Raising a lower bound one Pauli string at a time: 6 electrons in 6 orbitals of the molecule [CH3][Ga]=[O] with its C–Ga–O angle at 85°

The molecule CH₃GaO (SMILES [CH3][Ga]=[O]), with its C–Ga–O angle set to 85°. Its heavy atoms lie in the xy plane. Bond lengths in Å: C–Ga 2.04; Ga–O 1.62. We keep 6 electrons in 6 localized RHF/def2-SVP orbitals, and freeze the other 42. Filled in the mean field: 1 = σ(C–Ga), 2 = pz(O), 3 = π(Ga–O). Empty: 4 = pz(Ga), 5 = π*(Ga–O), 6 = σ*(C–Ga–O).

We keep only the states in which each of the orbital pairs (1, 6), (2, 4) and (3, 5) holds one up and one down electron. Each electron is then a qubit, which is 0 in the first orbital of its pair and 1 in the second. Qubits 1, 2 and 3 are the pairs' up electrons, and 4, 5 and 6 their down electrons. Leaving out states can only raise the energy, so a lower bound for these qubits is not one for the whole active space. In Pauli strings, with rounded coefficients in millihartree and without its constant or any very small terms, H is defined as the average of this sum and its image under the exchange of qubits 1 ↔ 4, 2 ↔ 5 and 3 ↔ 6:
−8 X1 − 293 Z1 + 179 X2 − 558 Z2 + 311 X3 − 538 Z3 + 28 Z1X2 − 37 Z1Z2 − 15 X1X3 − 5 X1Z3 + 16 Y1Y3 − 9 Z1X3 − 15 Z1Z3 + 101 X1X4 − 20 X1Z4 + 16 Z1Z4 − 14 X1X5 + 26 X1Z5 + 33 Z1X5 − 43 Z1Z5 − 46 X1X6 + 6 X1Z6 + 42 Z1X6 − 24 Z1Z6 + 98 X2X3 − 50 X2Z3 − 3 Y2Y3 − 123 Z2X3 + 67 Z2Z3 + 58 X2X5 − 137 X2Z5 + 92 Z2Z5 + 112 X2X6 − 53 X2Z6 − 139 Z2X6 + 75 Z2Z6 + 94 X3X6 − 82 X3Z6 + 26 Z3Z6

E₀ is the lowest eigenvalue of this H. Its energy is linear in the moments, the expectation values of Pauli strings. As H is real, we can take the state to be real, so that strings with an odd number of Y's have moment zero. We also average the state over the exchange, so that a string and its image have the same moment. Minimizing ⟨H⟩ over all values of the moments that meet a chosen set of necessary conditions is a semidefinite program, and gives a lower bound (the moment or sum-of-squares hierarchy, or bootstrap).

The conditions that we impose are:
- Box bounds: every moment is within ±1.
- The square O†O has ⟨O†O⟩ ≥ 0 for every real combination O of the operators in a chosen basis, so that their moment matrix ⟨A†B⟩ is positive semidefinite. The basis can hold 1 and any string on one or two qubits, times i if it has an odd number of Y's. Products follow from X² = Y² = Z² = 1, XY = iZ, YZ = iX and ZX = iY. A moment enters the program when it first appears in H or in a condition, so a larger basis can bring new unknowns. So we test a candidate on the known part of its matrix, leaving out the operators whose products with it are new moments.

This H is small enough to diagonalize, so we do that first. To make a trial state, we take the main kets of the exact lowest state, and optimize and round their amplitudes. This trial state, which we don't normalize, gives an upper bound. Its kets give the qubits in order, with Z = 1 on 0 and Z = −1 on 1.
ψ = 200|000000⟩ − 25|100100⟩ − 20|001001⟩ − 14|010010⟩ − 13|001010⟩ − 13|010001⟩ + 11|010000⟩ − 11|011000⟩ + 11|000010⟩ − 11|000011⟩ + 6|001100⟩ + 6|100001⟩ + 4|011010⟩ + 4|010011⟩ − 3|110100⟩ − 3|100110⟩ + 3|011001⟩ + 3|101101⟩ + 3|001011⟩ − 2|110000⟩ + 2|001000⟩ + 2|010100⟩ + 2|100010⟩ − 2|000110⟩ + 2|110110⟩ + 2|101110⟩ + 2|000001⟩ + 2|110101⟩ + |111100⟩ + |100111⟩
Its energy is U ≈ −1271.569, and its correlation energy, counted from its first ket, is 40. By the gap we mean U minus the lower bound, and by a gain or loss a rise or fall of the lower bound. We also use E₀ to judge our progress and decide when to stop.

We start with these operators in the basis:
Basis: 1, X1, iY1, Z1, X2, iY2, Z2, X3, iY3, Z3, X4, iY4, Z4, X5, iY5, Z5, X6, iY6, Z6
The bound is then −1286.98.

At each step we look for single operators or small groups that would rule out the current minimizer, and shortlist them, mainly by cheap estimates that use ψ. We try each candidate by solving again, and keep the one that raises the bound most per operator. Those that we show or work through are picked afterwards: the winner, and a sample that favours large gains and violations. Choices are made before rounding, and ties or very near ties are broken arbitrarily. Gains, losses and computed bounds follow from the rounded gaps, so a very small gain or loss shows as zero. Moments, matrix entries, weights and other diagnostics are each rounded from unrounded values, so they can disagree in the last digits, or show as zero when small. Numbers are computed in floating point unless they are called proved. Proved bounds are rounded outwards, and the windows between them come from the printed numbers, as do percentages. By the minimizer we mean the optimal moments, taken near their analytic centre if they aren't unique.

In tables, O combines the new operators, and perhaps some already in the basis, so that its square has a negative average at the minimizer.

Steps 1 and 2, showing only what we keep:
step | gap | add | O | ⟨O†O⟩ | in ψ | gain
1 | 15.41 | iX2Y5 | Z2 + 0.9 Z5 + 0.6 iX2Y5 − 1.7 | −0.34 | 0.22 | 6.23
2 | 9.18 | iX1Y4 | Z1 + Z4 + 0.6 iX1Y4 − 1.8 | −0.34 | 0.040 | 2.64

The dual solution is a certificate: it writes ⟨H⟩ as the bound plus nonnegative terms, such as weighted squares. A term's slack is its value in ψ, so the slacks add up to the gap and show where the bound, or ψ, falls short. In a tight certificate, an operator's square can therefore have a large weight only if the operator nearly annihilates ψ. A certificate's split into squares isn't unique, so squares that we quote in different places can come from different splits. If a square averages to −v at the minimizer, forcing it up to zero should raise the bound by about kv²/2, where k is its stiffness. A new operator often gains more than that, since it allows other squares too. One extra solve gives the stiffness of every square: 1/k = gᵀ(∇²Φ)⁻¹g, where g is the gradient of that average with respect to the independent moments, and Φ = −μ Σ log det is the interior-point solver's barrier, summed over the blocks and scalar inequalities, at the central path's point with μ = gap/200.

Step 3. The gap is 6.54. We try 29 candidates, and show 6.
The minimizer has ⟨Z3Z6⟩ = 0.80 (0.97 in ψ), ⟨Z3⟩ = 0.949, ⟨X3X6⟩ = −0.20 and ⟨Y3Y6⟩ = 0.25. For O = Z3 + 0.9 Z6 + 0.4 iX3Y6 − 1.8,
⟨O†O⟩ = 5.21 + 1.8⟨Z3Z6⟩ − 0.8⟨Y3Y6⟩ − 6.84⟨Z3⟩ + 0.72⟨X3X6⟩ = 5.210 + 1.440 − 0.200 − 6.491 − 0.144 = −0.185, against 0.072 in ψ.
Adding iX3Y6 would bring in 6 new moments, and give the enlarged matrix the lowest eigenvalue −0.056, whose eigenvector's square has stiffness 540, which suggests a gain of 0.85. It gains 1.91.
Gains from other candidates: iY3Z5 → 0.89; Y3Y6 → 1.36; iY3Z6 → 1.72; Z3X6 → 1.34; Z3Z6 → 0.86.
We keep iX3Y6.

Step 4. The gap is 4.63. We try 30 candidates, and show 7.
(a) The minimizer has ⟨Z2Z6⟩ = 0.875 (0.95 in ψ), ⟨Z2⟩ = 0.962, ⟨Z3⟩ = 0.958, ⟨X2X6⟩ = −0.16 and ⟨Y2Y6⟩ = 0.19. For O = Z5 + 0.9 Z3 + 0.3 iY3X5 − 1.8,
⟨O†O⟩ = 5.14 + 1.8⟨Z2Z6⟩ − 0.6⟨Y2Y6⟩ − 3.6⟨Z2⟩ + 0.54⟨X2X6⟩ − 3.24⟨Z3⟩ = 5.140 + 1.575 − 0.114 − 3.463 − 0.086 − 3.104 = −0.052, against 0.10 in ψ.
Adding iY3X5 would bring in 4 new moments, and give eigenvalue −0.029 and stiffness 590, so we expect 0.25. It gains 1.75.
(b) The minimizer has ⟨Y2Y3X5X6⟩ = 0.334 (0.02 in ψ; coefficient 0 in ⟨H⟩). For O = iX3Y6 + 0.9 X3X6 − 0.3 iX2Y5,
⟨O†O⟩ = 1.9 − 1.8⟨Z3⟩ − 0.6⟨Y2Y3X5X6⟩ = 1.900 − 1.724 − 0.200 = −0.024, against 0.16 in ψ.
Adding X3X6 would bring in 4 new moments, and give eigenvalue −0.058 and stiffness 19, so we expect 0.03. It gains 0.46.
Gains from other candidates: Z2X5 → 0.57; Z2Z5 → 0.95; X2Z6 → 0.43; iY2Z6 → 0.62; Y3Y6 → 0.32.
We keep iY3X5.

Step 5. The gap is 2.882. We try 30 candidates, and show 7.
Terms with most slack, taking at most one from each block: the square of X5 + 0.93 iY5 − 0.84 Z5 + 1.68 + … with weight 68 has 1.6.
The off-diagonal moments that lower the minimizer's energy most, relative to ψ, are ⟨X2X3⟩ = −0.104 (−0.079 in ψ; coefficient 98 in ⟨H⟩, counting every term with this moment), ⟨X2⟩ = 0.082 (0.091 in ψ; coefficient 179 in ⟨H⟩), ⟨X3⟩ = −0.0050 (−0.0019 in ψ; coefficient 311 in ⟨H⟩) and ⟨X1X4⟩ = −0.254 (−0.248 in ψ; coefficient 101 in ⟨H⟩).
The minimizer has ⟨Y2Y3X5X6⟩ = −0.32 (0.02 in ψ; coefficient 0 in ⟨H⟩), ⟨Z3⟩ = 0.962 and ⟨Y3Y6⟩ = 0.20. For O = iX3Y6 − 0.9 Y3Y6 + 0.3 iX2Y5 + 0.2 Z3,
⟨O†O⟩ = 1.94 − 1.8⟨Z3⟩ + 0.6⟨Y2Y3X5X6⟩ − 0.4⟨Y3Y6⟩ = 1.940 − 1.732 − 0.192 − 0.080 = −0.064, against 0.13 in ψ.
Adding Y3Y6 would bring in the new moments ⟨X1Y3Y6⟩, ⟨Z1Y3Y6⟩ and ⟨Z2Y3Y6⟩, and give eigenvalue −0.073 and stiffness 38, so we expect 0.10. It gains 0.290.
Other candidates:
add | lowest eigenvector of the enlarged matrix | eigenvalue −v | eigenvector's square in ψ | k | kv²/2 | gain
X2Z5, iY2Z5 | 0.5 iY2Z5 − 0.5 iY2 + 0.5 X2Z5 − 0.5 X2 + … | −0.034 | 0.0012 | 1100 | 0.64 | 0.738
Z2X5 | 0.6 X5 + 0.4 iY5 − 0.3 Z2X5 + 0.5 + … | −0.010 | 0.0020 | 4800 | 0.24 | 0.598
iZ2Y5 | 0.7 iY5 + 0.4 X5 + 0.3 Z5 − 0.3 iZ2Y5 + … | −0.0056 | 0.0040 | 8400 | 0.13 | 0.216
Z2Z5 | 0.5 Z2 − 0.5 Z2Z5 + 0.5 Z5 − 0.5 + … | −0.031 | 0.0070 | 980 | 0.47 | 0.561
iY2X6 | 0.6 iY3 + 0.6 X3 + 0.1 iY2X6 − 0.3 + … | −0.011 | 0.018 | 1700 | 0.10 | 0.267
X3X6 | 0.7 iX3Y6 + 0.6 X3X6 + 0.2 Z3 + 0.2 iX2Y5 + … | −0.063 | 0.079 | 43 | 0.085 | 0.413
We keep Z2X5. The new certificate has Z2X5 in the square of X5 + 0.86 iY5 − 0.19 Z2X5 + 0.64 + …, with weight 76.

Step 6. The gap is 2.284. We try 29 candidates, and show 6.
The minimizer has ⟨Y1Y2X4X5⟩ = −0.166 (0.00 in ψ; coefficient 0 in ⟨H⟩), ⟨Z1⟩ = 0.964 and ⟨X1X4⟩ = −0.252. For O = iX1Y4 − Y1Y4 + 0.25 Z4 + 0.2 iX2Y5,
⟨O†O⟩ = 2.1025 − 2⟨Z1⟩ + 0.5⟨X1X4⟩ + 0.4⟨Y1Y2X4X5⟩ = 2.1025 − 1.9280 − 0.1260 − 0.0664 = −0.0179, against 0.045 in ψ.
Adding Y1Y4 would bring in 5 new moments, and give eigenvalue −0.030 and stiffness 210, so we expect 0.095. It gains 0.212.
Other candidates:
add | eigenvector | −v | in ψ | k | kv²/2 | gain
X1X4 | 0.7 iX1Y4 + 0.7 X1X4 + 0.1 iX2Y5 + 0.1 Z4 + … | −0.030 | 0.035 | 210 | 0.095 | 0.207
iY2X3 | 0.5 Z3 + 0.4 iY6 + 0.09 iY2X3 − 0.5 + … | −0.0059 | 0.0081 | 6500 | 0.11 | 0.415
iZ2Y3 | 0.5 Z3 + 0.4 iY3 − 0.3 iZ2Y3 − 0.4 + … | −0.0078 | 0.0092 | 3600 | 0.11 | 0.102
X3Z6, iY3Z6 | 0.5 iY3Z6 − 0.5 iY3 − 0.5 X3 + 0.5 X3Z6 + … | −0.023 | 0.0031 | 690 | 0.18 | 0.152
iX5Y6 | 0.3 Z5 − 0.3 Z1 + 0.1 iX5Y6 − 0.5 + … | −0.0063 | 0.0092 | 6900 | 0.14 | 0.396
We keep iY2X3.

Step 7. The gap is 1.869. We try 30 candidates, and show 7.
The minimizer has ⟨Y1Y2X4X5⟩ = −0.163 (0.00 in ψ; coefficient 0 in ⟨H⟩), ⟨Z1⟩ = 0.963 and ⟨X1X4⟩ = −0.252. For O = iX1Y4 − Y1Y4 + 0.3 Z4 + 0.16 iX2Y5,
⟨O†O⟩ = 2.1156 − 2⟨Z1⟩ + 0.6⟨X1X4⟩ + 0.32⟨Y1Y2X4X5⟩ = 2.1156 − 1.9260 − 0.1512 − 0.0522 = −0.0138, against 0.033 in ψ.
Adding Y1Y4 would bring in 5 new moments, and give eigenvalue −0.031 and stiffness 220, so we expect 0.11. It gains 0.239.
Gains from other candidates: iY1Z5 → 0.199; X2X3 → 0.078; X2X5 → 0.186; iX3Y4 → 0.196; X3Z6 and iY3Z6 → 0.069; Z3Z6 → 0.038.
We keep Y1Y4. To see why Y1Y4 and iX1Y4 go together, note that Y1Y4|000000⟩ = iX1Y4|000000⟩. So this ket of ψ is annihilated by Y1Y4 − iX1Y4. Its square averages to 0.067 in ψ, against 1.0 for Y1Y4 alone. The new certificate has Y1Y4 in the square of iY4 + 0.92 iX1Y4 + 0.85 X4 − 0.78 Y1Y4 + …, with weight 18.

Step 8. The gap is 1.630. We try 30 candidates, and show 7.
Terms with most slack: the square of X5 + 0.87 X3 + 0.83 iY5 + 1.36 + … with weight 71 has 0.57.
Off the diagonal, the energy is lowered most by ⟨X2X3⟩ = −0.087 (−0.079 in ψ; coefficient 98 in ⟨H⟩), ⟨X1X6⟩ = 0.072 (0.058 in ψ; coefficient −46 in ⟨H⟩), ⟨Z2X6⟩ = 0.025 (0.021 in ψ; coefficient −139 in ⟨H⟩) and ⟨X2⟩ = 0.0871 (0.0905 in ψ; coefficient 179 in ⟨H⟩).
add | eigenvector | −v | in ψ | k | kv²/2 | gain
X2X3 | 0.6 iY5 + 0.5 iY2X3 + 0.5 X2X3 + 0.4 X5 + … | −0.074 | 0.0065 | 24 | 0.066 | 0.093
iZ2Y4 | 0.6 X4 + 0.5 X1 + 0.4 iY1 + 0.2 iZ2Y4 + … | −0.0021 | 0.0032 | 30000 | 0.066 | 0.108
X2X5 | 0.5 X2X5 + 0.5 iX2Y5 + 0.4 X3 + 0.4 X6 + … | −0.092 | 0.0058 | 17 | 0.072 | 0.120
iZ2Y5 | 0.6 Z2X5 + 0.5 iZ2Y5 − 0.3 X5 − 0.3 Z3 + … | −0.017 | 0.0067 | 900 | 0.13 | 0.214
iX2Y6, iY2X6 | 0.6 Z2X5 + 0.5 iY2X6 − 0.4 iX2Y6 + 0.4 iY5 + … | −0.094 | 0.014 | 14 | 0.062 | 0.165
iZ3Y6 | 0.7 iY6 + 0.5 X6 − 0.3 iZ3Y6 + 0.2 X3 + … | −0.0060 | 0.0019 | 7700 | 0.14 | 0.080
iX5Y6 | 0.6 Z5 − 0.5 Z1 + 0.3 iY2 + 0.09 iX5Y6 + … | −0.0034 | 0.0033 | 6200 | 0.036 | 0.222
We keep iX5Y6.

Step 9. The gap is 1.408. We try 30 candidates, and show 7.
add | eigenvector | −v | in ψ | k | kv²/2 | gain
Y1Y5 | 0.6 X4 + 0.6 iY4 + 0.2 Z1 − 0.04 Y1Y5 + … | −0.0013 | 0.0016 | 91000 | 0.077 | 0.113
X2X3 | 0.6 iY5 + 0.5 iY2X3 + 0.5 X2X3 + 0.4 X5 + … | −0.041 | 0.0046 | 26 | 0.022 | 0.054
X2X5 | 0.5 X2X5 + 0.5 iX2Y5 + 0.4 X3 + 0.4 X6 + … | −0.053 | 0.0033 | 15 | 0.021 | 0.039
Y4Y5 | 0.6 X1 + 0.6 iY1 − 0.3 Y1Y4 − 0.04 Y4Y5 + … | −0.0015 | 0.0019 | 53000 | 0.060 | 0.129
Y4Y6 | 0.7 iX1Y4 − 0.7 Y1Y4 + 0.2 Z4 − 0.05 Y4Y6 + … | −0.0023 | 0.0026 | 64000 | 0.17 | 0.135
iY4X6 | 0.7 iX1Y4 − 0.6 Y1Y4 + 0.2 Z1 − 0.05 iY4X6 + … | −0.0023 | 0.0025 | 50000 | 0.13 | 0.135
Z5Z6 | 0.5 Z5Z6 − 0.5 X2 − 0.5 iY2 − 0.4 Z5 + … | −0.012 | 0.0034 | 660 | 0.048 | 0.036
We keep Y4Y6.

Step 10. The gap is 1.273. We try 30 candidates, and show 8.
add | eigenvector | −v | in ψ | k | kv²/2 | gain
Y1Y6 | 0.5 Y1Y4 − 0.4 iX1Y4 − 0.07 Y1Y6 − 0.6 + … | −0.0041 | 0.0025 | 6500 | 0.055 | 0.113
X2X3 | 0.6 iY5 + 0.5 iY2X3 + 0.5 X2X3 + 0.4 X5 + … | −0.040 | 0.0045 | 28 | 0.022 | 0.060
iZ2Y3 | 0.5 X1 + 0.5 iY1 + 0.4 iZ2Y3 − 0.3 iY3 + … | −0.017 | 0.0048 | 100 | 0.014 | 0.074
X2X5 | 0.5 X2X5 + 0.5 iX2Y5 + 0.4 X3 + 0.4 X6 + … | −0.051 | 0.0031 | 16 | 0.021 | 0.040
Y3Y4 | 0.5 Z4 + 0.3 iX1Y4 − 0.05 Y3Y4 − 0.6 + … | −0.0017 | 0.0011 | 41000 | 0.059 | 0.121
X3X5 | 0.5 X2 + 0.5 iY2 + 0.5 iY3X5 + 0.5 X3X5 + … | −0.030 | 0.0023 | 38 | 0.017 | 0.040
iY4X6 | 0.5 Z1 + 0.5 Y4Y6 − 0.4 iY4X6 − 0.3 Z4 + … | −0.020 | 0.015 | 49 | 0.010 | 0.138
Z5Z6 | 0.5 Z5Z6 − 0.4 X2 − 0.4 iY2 − 0.4 Z5 + … | −0.013 | 0.0037 | 740 | 0.063 | 0.045
We keep iY4X6.

Step 11. The gap is 1.135. We try 30 candidates, and show 8.
Off the diagonal, the energy is lowered most by ⟨Z2X6⟩ = 0.025 (0.021 in ψ; coefficient −139 in ⟨H⟩), ⟨X1Z4⟩ = 0.023 (0.001 in ψ; coefficient −20 in ⟨H⟩) and ⟨X2⟩ = 0.0880 (0.0905 in ψ; coefficient 179 in ⟨H⟩).
add | eigenvector | −v | in ψ | k | kv²/2 | gain
X2X3 | 0.5 iY5 + 0.5 iY2X3 + 0.5 X2X3 + 0.4 X5 + … | −0.036 | 0.0053 | 28 | 0.018 | 0.054
X2X5 | 0.5 iX2Y5 + 0.5 X2X5 + 0.4 X3 + 0.4 iY3 + … | −0.044 | 0.0039 | 17 | 0.016 | 0.029
iZ2Y5 | 0.6 Z2X5 + 0.5 iZ2Y5 − 0.3 Z3 + 0.3 Z4 + … | −0.0094 | 0.0038 | 2300 | 0.10 | 0.142
iX2Y6, iY2X6 | 0.5 Z2X5 + 0.5 iY2X6 − 0.4 iX2Y6 + 0.4 iY5 + … | −0.040 | 0.0067 | 18 | 0.014 | 0.092
iX2Y6, iY2X6, X5Z6 | 0.5 Z2X5 + 0.5 iY2X6 − 0.5 iX2Y6 − 0.4 X5Z6 + … | −0.058 | 0.0088 | 7.9 | 0.013 | 0.093
iY3Z5 | 0.5 Z5 − 0.5 Z1 + 0.4 iY3 − 0.3 iY3Z5 + … | −0.0035 | 0.0046 | 7300 | 0.045 | 0.099
iZ3Y5 | 0.5 Z5 − 0.5 Z1 + 0.3 iY5 − 0.3 iZ3Y5 + … | −0.0050 | 0.0052 | 4800 | 0.060 | 0.093
X5X6 | 0.5 iX5Y6 + 0.5 X5X6 + 0.5 X2 + 0.5 iY2 + … | −0.034 | 0.0043 | 46 | 0.027 | 0.035
We keep iZ2Y5. Note that iZ2Y5|000000⟩ = −Z2X5|000000⟩. So this ket of ψ is annihilated by iZ2Y5 + Z2X5. Its square averages to 0.064 in ψ, against 1.0 for iZ2Y5 alone. The new certificate has iZ2Y5 in the square of iZ2Y5 + 0.93 Z2X5 − 0.38 Z5 − 0.26 iY5 + …, with weight 18.

Step 12. The gap is 0.993. We try 30 candidates, and show 8.
add | eigenvector | −v | in ψ | k | kv²/2 | gain
Y1Y6 | 0.4 Z1 − 0.4 X2 − 0.05 Y1Y6 − 0.6 + … | −0.0014 | 0.0015 | 36000 | 0.035 | 0.056
iY2X5, iY2X6, iY3X6 | 0.5 iY2X5 − 0.5 iX2Y5 − 0.5 iY3X6 + 0.5 iX3Y6 + … | −0.10 | 0.004 | 0.59 | 0.003 | 0.109
iY2X5, iY3X6 | 0.5 iX2Y5 − 0.5 iY2X5 + 0.5 iY3X6 − 0.5 iX3Y6 + … | −0.093 | 0.011 | 0.60 | 0.003 | 0.064
iX2Y6 | 0.4 iY5 + 0.3 Z6 − 0.3 Z1 + 0.1 iX2Y6 + … | −0.0041 | 0.0042 | 3900 | 0.033 | 0.061
iX3Y4 | 0.4 Z4 + 0.3 iX1Y4 − 0.04 iX3Y4 − 0.6 + … | −0.00085 | 0.0010 | 72000 | 0.026 | 0.091
iY3X4 | 0.5 iX1Y4 + 0.4 Z4 − 0.04 iY3X4 − 0.5 + … | −0.00090 | 0.0010 | 95000 | 0.038 | 0.063
iZ3Y5 | 0.4 Z1 − 0.4 iY5 − 0.4 Z5 + 0.3 iZ3Y5 + … | −0.0038 | 0.0034 | 12000 | 0.087 | 0.070
X5X6 | 0.5 iX5Y6 + 0.5 iY2 + 0.5 X2 + 0.5 X5X6 + … | −0.017 | 0.0026 | 170 | 0.025 | 0.023
We keep iX3Y4.

Step 13. The gap is 0.902. We try 29 candidates, and show 8.
add | eigenvector | −v | in ψ | k | kv²/2 | gain
Z2X3 | 0.5 X3 + 0.3 iY3 − 0.3 Z3 − 0.2 Z2X3 + … | −0.0028 | 0.00090 | 13000 | 0.051 | 0.077
X2X5 | 0.6 iX2Y5 + 0.6 X2X5 + 0.3 X3 + 0.3 X6 + … | −0.040 | 0.023 | 13 | 0.010 | 0.051
iY2Z5 | 0.4 iY6 − 0.4 iY2Z5 − 0.4 iY3 + 0.3 X6 + … | −0.0025 | 0.0011 | 6600 | 0.021 | 0.045
iX2Y6 | 0.4 iY5 + 0.3 Z3 + 0.3 Z6 + 0.1 iX2Y6 + … | −0.0043 | 0.0038 | 3600 | 0.033 | 0.062
iY2X6 | 0.4 iY5 + 0.4 Z2X5 + 0.3 Z6 + 0.1 iY2X6 + … | −0.0093 | 0.0044 | 820 | 0.035 | 0.095
X3X5 | 0.5 X3X5 + 0.5 iY3X5 + 0.5 Y4Y6 − 0.4 iY4X6 + … | −0.072 | 0.011 | 1.6 | 0.004 | 0.026
iX3Y5 | 0.5 X4 + 0.5 iY4 − 0.4 iX3Y5 + 0.4 iY3X5 + … | −0.012 | 0.0023 | 180 | 0.013 | 0.041
Z5X6, iZ5Y6 | 0.5 iY6 − 0.5 iZ5Y6 − 0.5 Z5X6 + 0.5 X6 + … | −0.0073 | 0.00037 | 1300 | 0.035 | 0.056
We keep iY2X6.

Step 14. The gap is 0.807. We try 30 candidates, and show 8.
Terms with most slack: the square of X3 + 0.85 iY3 + 0.58 X5 + 1.37 + … with weight 101 has 0.25.
Off the diagonal, the energy is lowered most by ⟨Z2X6⟩ = 0.025 (0.021 in ψ; coefficient −139 in ⟨H⟩), ⟨X2⟩ = 0.0871 (0.0905 in ψ; coefficient 179 in ⟨H⟩), ⟨Z2X3⟩ = 0.024 (0.019 in ψ; coefficient −123 in ⟨H⟩) and ⟨X1Z4⟩ = 0.024 (0.001 in ψ; coefficient −20 in ⟨H⟩).
add | eigenvector | −v | in ψ | k | kv²/2 | gain
X2X3 | 0.5 iY2X3 + 0.5 X2X3 + 0.3 Z2X5 + 0.3 iY5 + … | −0.0048 | 0.0025 | 1400 | 0.016 | 0.045
Y2Y3 | 0.5 Y2Y3 − 0.5 iY2X3 − 0.5 Z2X5 − 0.4 iZ2Y5 + … | −0.0060 | 0.0031 | 760 | 0.014 | 0.023
X2X5 | 0.7 iX2Y5 + 0.6 X2X5 + 0.2 iY6 + 0.2 X6 + … | −0.019 | 0.018 | 82 | 0.015 | 0.068
Y2Y6 | 0.6 iY2X6 − 0.5 Y2Y6 + 0.4 iY4X6 − 0.4 Y4Y6 + … | −0.032 | 0.013 | 10 | 0.005 | 0.061
Y3Y4 | 0.6 Y3Y4 − 0.5 iX3Y4 − 0.4 Y4Y6 + 0.3 iY4X6 + … | −0.026 | 0.030 | 27 | 0.009 | 0.024
X3X5 | 0.5 X3X5 + 0.5 Y4Y6 + 0.5 iY3X5 − 0.4 iY4X6 + … | −0.073 | 0.020 | 3.8 | 0.010 | 0.074
Y3Y5 | 0.5 iY3X5 − 0.5 Y3Y5 − 0.3 Z2 + 0.3 + … | −0.0087 | 0.0058 | 410 | 0.016 | 0.041
iZ3Y5 | 0.6 X1 + 0.6 iY1 − 0.4 iZ3Y5 + 0.2 iY5 + … | −0.012 | 0.0061 | 37 | 0.003 | 0.021
We keep X3X5.

Step 15. The gap is 0.733. We try 30 candidates, and show 6.
add | eigenvector | −v | in ψ | k | kv²/2 | gain
X2Z5, X3Z5 | 0.5 Z3 − 0.4 X3 − 0.4 Z2 + 0.3 X2 + … | −0.0022 | 0.00069 | 8300 | 0.020 | 0.052
iY2X5, iY3X6 | 0.5 iY2X5 − 0.5 iX2Y5 − 0.5 iX3Y6 + 0.4 iY3X6 + … | −0.015 | 0.0038 | 3.1 | <0.001 | 0.025
X3Z5 | 0.5 Z3 − 0.4 X3 + 0.2 X3Z5 − 0.3 + … | −0.0013 | 0.00066 | 26000 | 0.022 | 0.040
X3Z6 | 0.4 Z3 − 0.4 X3 + 0.2 X3Z6 − 0.6 + … | −0.0014 | 0.0011 | 13000 | 0.013 | 0.018
iZ3Y6 | 0.5 iY6 + 0.4 Z3 − 0.3 iZ3Y6 − 0.3 Z4 + … | −0.0035 | 0.0015 | 3600 | 0.022 | 0.041
iZ5Y6 | 0.4 X4 + 0.4 iY4 + 0.3 iZ5Y6 − 0.3 Z6 + … | −0.0035 | 0.0019 | 1700 | 0.010 | 0.062
We keep iZ5Y6.

Steps 16 to 18, showing only what we keep:
step | gap | add | O | ⟨O†O⟩ | in ψ | gain
16 | 0.671 | iX3Y5 | (no short one found with round coefficients and a sizeable violation) | – | – | 0.049
17 | 0.622 | iY3Z5 | (no short one found with round coefficients and a sizeable violation) | – | – | 0.027
18 | 0.595 | iY4X5 | (no short one found with round coefficients and a sizeable violation) | – | – | 0.039

With 18 operators added, the bound is −1272.125 and the gap is 0.556. We stop here, because little is left to gain in this way.

Putting every allowed operator into the basis would leave a gap of 0.377.

The sum-of-squares certificate for the conditions that we chose, rounded to rational numbers and verified in exact arithmetic, proves E₀ ≥ −1272.126. These are some of its main squares:
weight | operator | slack
104 | X3 + 0.8 iY3 − 0.6 Z3 + 1.05 + … | 0.14
89 | X1 + 0.97 iY1 − 0.22 iX1Y4 − 0.21 Z4 + … | 0.16
66 | iX1Y4 − 0.86 Y1Y4 + 0.45 Z4 − 0.37 + … | 0.10
59 | X5 + 0.84 iY5 + 0.57 X6 + 1.08 + … | 0.06
33 | iZ2Y5 + 0.86 Z2X5 − 0.31 Z5 + 0.28 X6 + … | 0.02
21 | Z5 − 0.49 X2 + 0.47 X3X5 − 1.17 + … | 0.02
Note that X3|000000⟩ = −iY3|000000⟩. So this ket of ψ is annihilated by X3 + iY3. Its square averages to 0.074 in ψ, against 1.0 for X3 alone.
Note that X1|000000⟩ = −iY1|000000⟩. So this ket of ψ is annihilated by X1 + iY1. Its square averages to 0.067 in ψ, against 1.0 for X1 alone.
Note that iX1Y4|000000⟩ = Y1Y4|000000⟩. So this ket of ψ is annihilated by iX1Y4 − Y1Y4. Its square averages to 0.067 in ψ, against 1.0 for iX1Y4 alone.

With the trial state, we have proved −1272.126 ≤ E₀ ≤ −1271.568, a window of 0.558, or 1.4% of ψ's correlation energy. Our earlier diagonalization gave E₀ ≈ −1271.946, so the lower bound is off by 0.180 and the upper by 0.378.